Testing a 2-RDM bound against second-order perturbation theory: the valence electrons of the sulfonium ion with the three bonds at S in one plane

The sulfonium ion (H₃S⁺, SMILES [SH3+]), with the three bonds at S in one plane. Bond lengths in Å: S–H2, S–H4 1.36; S–H3 1.35. We keep 8 electrons in 7 localized RHF/cc-pVDZ orbitals, and freeze the other 10. Filled in the mean field: 1 = σ(S–H2), 2 = σ(S–H3), 3 = σ(S–H4), 4 = p(S). Empty: 5 = σ*(S–H2), 6 = σ*(S–H3), 7 = σ*(S–H4).

H = Σ h_pq E_pq + ½ Σ (pq|rs)(E_pq E_rs − δ_qr E_ps), where E_pq = a_p†a_q + b_p†b_q, and a and b annihilate up and down electrons. Our bounds are for this finite model, defined by these rounded integrals, with h_pq = h_qp, (pq|rs) = (qp|rs) = (rs|pq) and all others zero. Repulsion integrals under 15 were replaced by their mean field. All energies are in millihartree.
h11 = −3905, h22 = −3906, h33 = −3905, h44 = −3565, h55 = −2951, h66 = −2951, h77 = −2951, h12 = −149, h13 = −149, h15 = −400, h16 = −3, h17 = −2, h23 = −149, h25 = −2, h26 = −400, h27 = −2, h35 = −2, h36 = −3, h37 = −400, h56 = −5, h57 = −4, h67 = −5
(11|11) = 646, (11|22) = 349, (11|33) = 349, (11|44) = 419, (11|55) = 556, (11|66) = 334, (11|77) = 334, (22|22) = 646, (22|33) = 349, (22|44) = 419, (22|55) = 334, (22|66) = 556, (22|77) = 334, (33|33) = 646, (33|44) = 419, (33|55) = 334, (33|66) = 334, (33|77) = 556, (44|44) = 481, (44|55) = 374, (44|66) = 374, (44|77) = 374, (55|55) = 561, (55|66) = 312, (55|77) = 312, (66|66) = 561, (66|77) = 312, (77|77) = 561
(14|14) = 40, (15|15) = 125, (16|16) = 21, (17|17) = 21, (24|24) = 40, (25|25) = 21, (26|26) = 125, (27|27) = 21, (34|34) = 40, (35|35) = 21, (36|36) = 21, (37|37) = 125, (45|45) = 19, (46|46) = 19, (47|47) = 19
(11|16) = −16, (11|17) = −16, (11|25) = 41, (11|26) = 69, (11|27) = −23, (11|35) = 41, (11|36) = −23, (11|37) = 69, (11|67) = −38, (22|15) = 69, (22|16) = 41, (22|17) = −23, (22|25) = −16, (22|27) = −16, (22|35) = −23, (22|36) = 41, (22|37) = 69, (22|57) = −38, (33|15) = 69, (33|16) = −23, (33|17) = 41, (33|25) = −23, (33|26) = 69, (33|27) = 41, (33|35) = −16, (33|36) = −16, (33|56) = −38, (44|12) = 19, (44|13) = 19, (44|15) = 73, (44|23) = 19, (44|26) = 73, (44|37) = 73, (55|15) = −72, (55|25) = 32, (55|26) = 59, (55|35) = 32, (55|37) = 59, (55|67) = −23, (66|15) = 59, (66|16) = 32, (66|26) = −72, (66|36) = 32, (66|37) = 59, (66|57) = −23, (77|15) = 59, (77|17) = 32, (77|26) = 59, (77|27) = 32, (77|37) = −72, (77|56) = −23
(12|15) = 16, (12|26) = 16, (13|15) = 16, (13|37) = 16, (14|24) = 21, (14|34) = 21, (14|45) = 23, (15|26) = 19, (15|37) = 19, (16|17) = −15, (23|26) = 16, (23|37) = 16, (24|34) = 21, (24|46) = 23, (25|27) = −15, (26|37) = 19, (34|47) = 23, (35|36) = −15

To see why a bound on the energy E of the lowest singlet is loose, we weaken the correlation. Let F = Σ ε_p n_p, where ε is the diagonal of the Fock matrix, and replace H by F + λ(H − F). Does the bound get the energy right to second order in λ, and which conditions make it do so? The variational 2-RDM (two-electron reduced density matrix) lower bound, or bootstrap, is a semidefinite program. Its unknowns are the one- and two-body moments (expectation values), and it minimizes ⟨H⟩ under conditions that the true state meets. The moments that it finds, the minimizer, need not be those of any state. They can be taken real, and averaged over spin rotations and the changes of orbitals' signs that leave H unchanged. We start with the sum rules ⟨N⟩ = 8, ⟨E_pq N⟩ = 8⟨E_pq⟩ and ⟨S²⟩ = 0, and with ⟨O†O⟩ ≥ 0 for every O that removes two electrons (the P condition), adds two (Q) or moves one (G). At each step we try further conditions, shortlist them by their results, and from that list keep the cheapest that gains at least three quarters as much as the best, as λ → 0 when we aim at weak coupling and otherwise at λ = 1.

For orbital 1, say, α1 = a1†a1, β1 = b1†b1, α1′ = 1 − α1, n1 = E11, m1 = 2 − n1, S1 is its spin, and z1 projects on zero occupation. A configuration lists the number of electrons in each orbital. The upper bound comes from a trial state, here the lowest singlet eigenvector, at −19204.233. Its main configurations, with their weights rounded down, are 2222000 97.4%, 0222200 0.72%, 2202002 0.72%, 2022020 0.72%, 1212101 0.03%, 1122110 0.02%. Numbers are computed in floating point unless they are called proved. Proved bounds are rounded outwards. Unproved energies and gains can be off by 1 in their last digit, as we round them so that they add up. Working uses the printed numbers, an expectation value given without working uses the unrounded moments, and a 0 may be a small number rounded.

The ε_p = h_pp + Σ_i [2(pp|ii) − (pi|pi)], summed over filled i, are −1065, −1066, −1065, −690, 59, 59 and 59. The mean-field determinant has ⟨H⟩ = −19167.
Second-order perturbation theory lowers the energy by λ² times the sum over excitations of a squared matrix element divided by the rise in F. That is 125²/2248 ≈ 6.95 for 11→55, 125²/2248 ≈ 6.95 for 33→77, 125²/2250 ≈ 6.94 for 22→66, 4·19²/2248 ≈ 0.64 for 13→57, 4·19²/2249 ≈ 0.64 for 12→56, 4·19²/2249 ≈ 0.64 for 23→67, 19²/1498 ≈ 0.24 for 44→55, 19²/1498 ≈ 0.24 for 44→66 and 2.06 for the rest, which add up to 25.30.

At λ = 1, ½ and ¼, the lowest singlet's energy less the determinant's, divided by λ², is −37.233, −29.782 and −27.304. The gaps that P, Q and G leave, divided by λ², are 4.925, 2.690 and 2.129. Their limit as λ → 0 comes from another semidefinite program, for the first- and second-order changes in the moments, and is 1.766. It isn't zero, so P, Q and G get even the second-order energy wrong.

Step 1. We aim at weak coupling, and look at λ = ¼, with the lowest eigenvector there as the trial state. We show a few of the moments, rounded, in units of 10⁻⁶. We mostly pick ones that differ a lot from the trial state's, or that a test below depends on.
moment | meaning | trial state | minimizer
z1 | σ(S–H2) empty | 247 | 285
m1n5 | holes in σ(S–H2) times electrons in σ*(S–H2) | 958 | 1137
n5n6 | electrons in σ*(S–H2) times electrons in σ*(S–H3) | 25 | 265
n5n7 | electrons in σ*(S–H2) times electrons in σ*(S–H4) | 25 | 265
S1·S5 | spin correlation of σ(S–H2) and σ*(S–H2) | −28 | −12
E65² | a pair from σ*(S–H2) to σ*(S–H3) | 175 | 278
E52E72 | electrons from σ(S–H3) to σ*(S–H2) and from σ(S–H3) to σ*(S–H4) | 3458 | 6364
Against the trial state, the minimizer changes the terms of H that move no electrons by +0.140. Among the others, it saves most on moving two electrons from σ(S–H3) to σ*(S–H2) and σ*(S–H4) (−0.022), then two electrons from σ(S–H2) to σ*(S–H3) and σ*(S–H4) (−0.022), then two electrons from σ(S–H4) to σ*(S–H2) and σ*(S–H3) (−0.022).
With K = n5 + n6 + n7 electrons excited, ⟨K(K − 1)⟩/⟨K⟩ would be 1 for double excitations alone. It is 1.00 in the trial state and 1.81 in the minimizer, whose excitations come in larger bunches.

To leading order, a double excitation's probability is the square of its amplitude, the moment that moves two electrons from given filled to given empty spin orbitals. So the sum of those squares, divided by half the number of excited electrons, should be at most 1 to that order. It is 0.998 in the trial state and 1.085 in the minimizer, which gets more amplitude than it pays for in excited electrons.

To find the numbered tests, we scan thousands of simple inequalities at the minimizer, and pick a few that it breaks, favouring short ones with a large estimated gain.

Erdahl's T1 condition is ⟨O†O + OO†⟩ ≥ 0 for any sum O of products of three annihilators. The three-body terms cancel.
(1) This tests the amplitude for moving a pair from σ*(S–H2) to σ*(S–H3) with the T1 operators u = a1a5b5, v = a1a6b6 and w = a1a7b7, writing (u,v) for ⟨u†v + vu†⟩.
(u,u) = ⟨α1α5β5 + α1′α5′β5′⟩ = ⟨α1′ − α1′α5 − α1′β5 + α5β5⟩ = 289 − 288 − 280 + 280 = 1
(v,v) = ⟨α1α6β6 + α1′α6′β6′⟩ = ⟨α1′ − α1′α6 − α1′β6 + α6β6⟩ = 289 − 57 − 61 + 279 = 450
(w,w) = ⟨α1α7β7 + α1′α7′β7′⟩ = ⟨α1′ − α1′α7 − α1′β7 + α7β7⟩ = 289 − 57 − 61 + 280 = 451
(u,v) = ⟨a6†b6†b5a5⟩ = 139
(u,w) = ⟨a7†b7†b5a5⟩ = 139
(v,w) = ⟨a7†b7†b6a6⟩ = 139
For O = 5u − v − w, (O,O) = 25(1) + 450 + 451 − 10(139) − 10(139) + 2(139) = −1576, which is impossible. The trial state gives 390.

(2) X = β1′ + α5 − α1′ takes integer values, so X(X − 1) ≥ 0.
⟨½X(X − 1)⟩ = ⟨α1′ − α1′β1′ − α1′α5 + β1′α5⟩ = 289 − 285 − 288 + 280 = −4, which is impossible. The trial state gives 0.6.

T2 is like T1, but for products of a creator followed by two annihilators. T2′ extends T2 by letting each of its two squares add its own single annihilators, on any of the same orbitals, to O. Braces limit O to some orbitals. Three sets in braces give the orbitals for each of O's three factors. Doublet or quartet limits O to that spin. We can ask that a few orbitals have a positive reduced density matrix, with only the electron numbers and spins that the other orbitals can complete. Its higher moments are new unknowns, shared with any other condition on those orbitals.
A condition's cost is its number of Lagrange multipliers: one for an equation or inequality, and r(r + 1)/2 for each spin block with r rows, which makes 3724 for P, Q and G.
Several candidates are chosen in advance, with each factor on all the filled or all the empty orbitals. They include two blocks of T2′ that we already expect, together, to get the second order right. To search for good orbitals for another condition, we estimate the gains of many choices at the λ that we look at, solve with up to three of the most promising, and list the best at that λ. Other candidates may just take the orbitals of a numbered test. In all we solve with 17 conditions, and list 12.
condition | cost | gap/λ² at 1 | at ½ | at ¼ | as λ → 0
(1) with any coefficients | 6 | 4.789 | 2.425 | 1.867 | 1.541
density matrix of {1,5} | 15 | 4.925 | 2.677 | 2.097 | 1.725
quartet T1 | 630 | 4.436 | 2.546 | 2.064 | 1.745
T2′ on {1,2,3}†{1,3}{5,7} | 673 | 4.582 | 2.238 | 1.677 | 1.351
T1 on {1,2,3,4}{5,6,7}{5,6,7} | 744 | 3.297 | 1.106 | 0.737 | 0.564
T1 on {1,3,5,6,7} | 875 | 3.549 | 1.698 | 1.278 | 1.039
density matrix of {2,3,6,7} | 902 | 3.789 | 1.812 | 1.339 | 1.062
T2 on {5,6,7}†{1,2,3,4}{1,2,3,4} | 1347 | 4.925 | 2.690 | 2.129 | 1.766
T2′ on {1,2,3,4}†{5,6,7}{5,6,7} | 1353 | 4.190 | 1.355 | 0.571 | 0.000
T2′ on {5,6,7}†{1,2,3,4}{1,2,3,4} | 2124 | 4.619 | 1.727 | 0.957 | 0.471
T2 on {5,6,7}†{1,2,3,4}{5,6,7} | 3294 | 3.002 | 1.098 | 0.753 | 0.599
T2′ on {1,2,3,4}†{5,6,7}{5,6,7} plus T2′ on {5,6,7}†{1,2,3,4}{1,2,3,4} | 3477 | 4.063 | 1.291 | 0.537 | 0.000
The cheapest that gets the second order right, to these digits, is T2′ on {1,2,3,4}†{5,6,7}{5,6,7}. We keep T2′ on {1,2,3,4}†{5,6,7}{5,6,7}.

Step 2. We aim at full strength, and look at λ = 1. The unit is now 10⁻⁴.
moment | meaning | trial state | minimizer
z1 | σ(S–H2) empty | 78 | 96
n5n6 | electrons in σ*(S–H2) times electrons in σ*(S–H3) | 8 | 109
n5n7 | electrons in σ*(S–H2) times electrons in σ*(S–H4) | 8 | 109
E51² | a pair from σ(S–H2) to σ*(S–H2) | −1712 | −1831
E62² | a pair from σ(S–H3) to σ*(S–H3) | −1710 | −1830
Against the trial state, the minimizer changes the terms of H that move no electrons by +8.36. Among the others, it saves most on moving a pair from σ(S–H3) to σ*(S–H3) (−1.49), then a pair from σ(S–H2) to σ*(S–H2) (−1.49), then a pair from σ(S–H4) to σ*(S–H4) (−1.49).
⟨K(K − 1)⟩/⟨K⟩ is 1.99, against 1.03 in the trial state.

(3) This tests the amplitude for moving a pair from σ*(S–H2) to σ*(S–H3) with the T2 operators u = b1†a1a2, v = b6†a1a5 and w = b5†a1a6.
(u,u) = ⟨α1β1′α2 + α1′β1α2′⟩ = ⟨β1′ − α1′β1′ + α1′α2′ − β1′α2′⟩ = 100 − 96 + 24 − 24 = 4
(v,v) = ⟨α1α5β6′ + α1′α5′β6⟩ = ⟨α5 − α1′α5 + α1′β6 − α5β6⟩ = 106 − 97 + 26 − 27 = 8
(w,w) = ⟨α1β5′α6 + α1′β5α6′⟩ = ⟨α6 + α1′β5 − α1′α6 − β5α6⟩ = 106 + 96 − 27 − 27 = 148
(u,v) = ⟨−a2†b6†b1a5⟩ = 0
(u,w) = ⟨−a6†b1†b5a2⟩ = −23
(v,w) = ⟨−a6†b6†b5a5⟩ = −36
For O = 3u + 3v + w, (O,O) = 9(4) + 9(8) + 148 + 18(0) + 6(−23) + 6(−36) = −98, which is impossible. The trial state gives 69.

We solve with 12 conditions, and list 7.
condition | cost | gap/λ² at 1 | at ½ | at ¼ | as λ → 0
(3) with any coefficients | 6 | 4.145 | 1.333 | 0.562 | 0.000
T1 on {1,2,3,4}{5,6,7}{5,6,7} | 744 | 2.941 | 0.762 | 0.303 | 0.000
T1 on {1,2,5,6,7} | 875 | 3.137 | 0.946 | 0.395 | 0.000
density matrix of {1,5,6,7} | 902 | 2.915 | 0.837 | 0.346 | 0.000
quartet T2 on {2,3,5,6,7} | 1275 | 2.617 | 0.769 | 0.318 | 0.000
T1 on {1,2,3,4}{1,2,3,4}{5,6,7} | 1347 | 3.787 | 1.092 | 0.436 | 0.000
T2 on {1,2,3,4}†{1,2,3,4}{5,6,7} | 5832 | 3.452 | 0.952 | 0.383 | 0.000
We keep T1 on {1,2,3,4}{5,6,7}{5,6,7}.

Step 3. We aim at full strength, and look at λ = 1.
moment | meaning | trial state | minimizer
n5n6 | electrons in σ*(S–H2) times electrons in σ*(S–H3) | 8 | 113
n5n7 | electrons in σ*(S–H2) times electrons in σ*(S–H4) | 8 | 115
n6n7 | electrons in σ*(S–H3) times electrons in σ*(S–H4) | 8 | 113
E51² | a pair from σ(S–H2) to σ*(S–H2) | −1712 | −1800
E62² | a pair from σ(S–H3) to σ*(S–H3) | −1710 | −1799
Against the trial state, the minimizer changes the terms of H that move no electrons by +7.25. Among the others, it saves most on moving a pair from σ(S–H3) to σ*(S–H3) (−1.11), then a pair from σ(S–H2) to σ*(S–H2) (−1.10), then a pair from σ(S–H4) to σ*(S–H4) (−1.10).
⟨K(K − 1)⟩/⟨K⟩ is 2.03, against 1.03 in the trial state.

We solve with 6 conditions, and list 5.
condition | cost | gap/λ² at 1 | at ½ | at ¼ | as λ → 0
quartet T1 | 630 | 2.625 | 0.718 | 0.291 | 0.000
T1 on {1,2,3,4}{1,2,3,4}{5,6,7} | 1347 | 2.714 | 0.714 | 0.285 | 0.000
density matrices of {1,5,6,7} and {3,5,6,7} | 1804 | 1.746 | 0.393 | 0.142 | 0.000
T2 on {5,6,7}†{5,6,7}{2,3,6,7} | 2208 | 2.521 | 0.686 | 0.276 | 0.000
T2 on {5,6,7}†{1,2,3,4}{5,6,7} | 3294 | 2.267 | 0.643 | 0.261 | 0.000
We keep the density matrices of {1,5,6,7} and {3,5,6,7}.

Step 4. We aim at full strength, and look at λ = 1.
moment | meaning | trial state | minimizer
m1n6 | holes in σ(S–H2) times electrons in σ*(S–H3) | 15 | 46
n5n6 | electrons in σ*(S–H2) times electrons in σ*(S–H3) | 8 | 49
n6n7 | electrons in σ*(S–H3) times electrons in σ*(S–H4) | 8 | 49
E51² | a pair from σ(S–H2) to σ*(S–H2) | −1712 | −1768
E73² | a pair from σ(S–H4) to σ*(S–H4) | −1712 | −1768
Against the trial state, the minimizer changes the terms of H that move no electrons by +4.54. Among the others, it saves most on moving a pair from σ(S–H2) to σ*(S–H2) (−0.70), then a pair from σ(S–H4) to σ*(S–H4) (−0.70), then a pair from σ(S–H3) to σ*(S–H3) (−0.69).
⟨K(K − 1)⟩/⟨K⟩ is 1.39, against 1.03 in the trial state.

We solve with 7 conditions, and list 4.
condition | cost | gap/λ² at 1 | at ½ | at ¼ | as λ → 0
T2′ on {5,6,7}†{1,2,3,4}{1,2,3,4} | 2124 | 1.731 | 0.386 | 0.139 | 0.000
T1 on {1,2,3,5,6,7} | 2695 | 1.145 | 0.277 | 0.099 | 0.000
T2 on {1,2,3,5,6,7}†{1,2,6}{2,5,6} | 4236 | 1.524 | 0.347 | 0.122 | 0.000
doublet T1 on {5,6,7}{1,2,3,4,5,7}{1,2,3,4,6,7} | 4278 | 1.186 | 0.286 | 0.103 | 0.000
We keep T1 on {1,2,3,5,6,7}.

At λ = 1 the gap is now 1.145, and the error in the second-order energy has gone from 1.766 to 0.000. Leaving out each addition in turn would lose 0.214, 0.000, 0.234 and 0.601 at λ = 1. For comparison, P, Q and G would leave 1.049 with all of T1 at a cost of 6958, or 0.064 with all of T2′ at a cost of 74781.

For the conditions that we kept, the Lagrange multipliers write H as a constant plus terms with nonnegative expectation values (a sum-of-squares certificate, too long to print). Rounding them and the trial state, checking in exact arithmetic and rounding the result outwards proves −19205.380 ≤ E ≤ −19204.233.
Evaluating the certificate in the trial state shows where the remaining gap is, rounded so as to add up: 0.097 in P, 0.126 in Q, 0.238 in G, 0.027 in T2′ on {1,2,3,4}†{5,6,7}{5,6,7}, 0.228 in the density matrices of {1,5,6,7} and {3,5,6,7} and 0.429 in T1 on {1,2,3,5,6,7}. The other condition has under 0.001.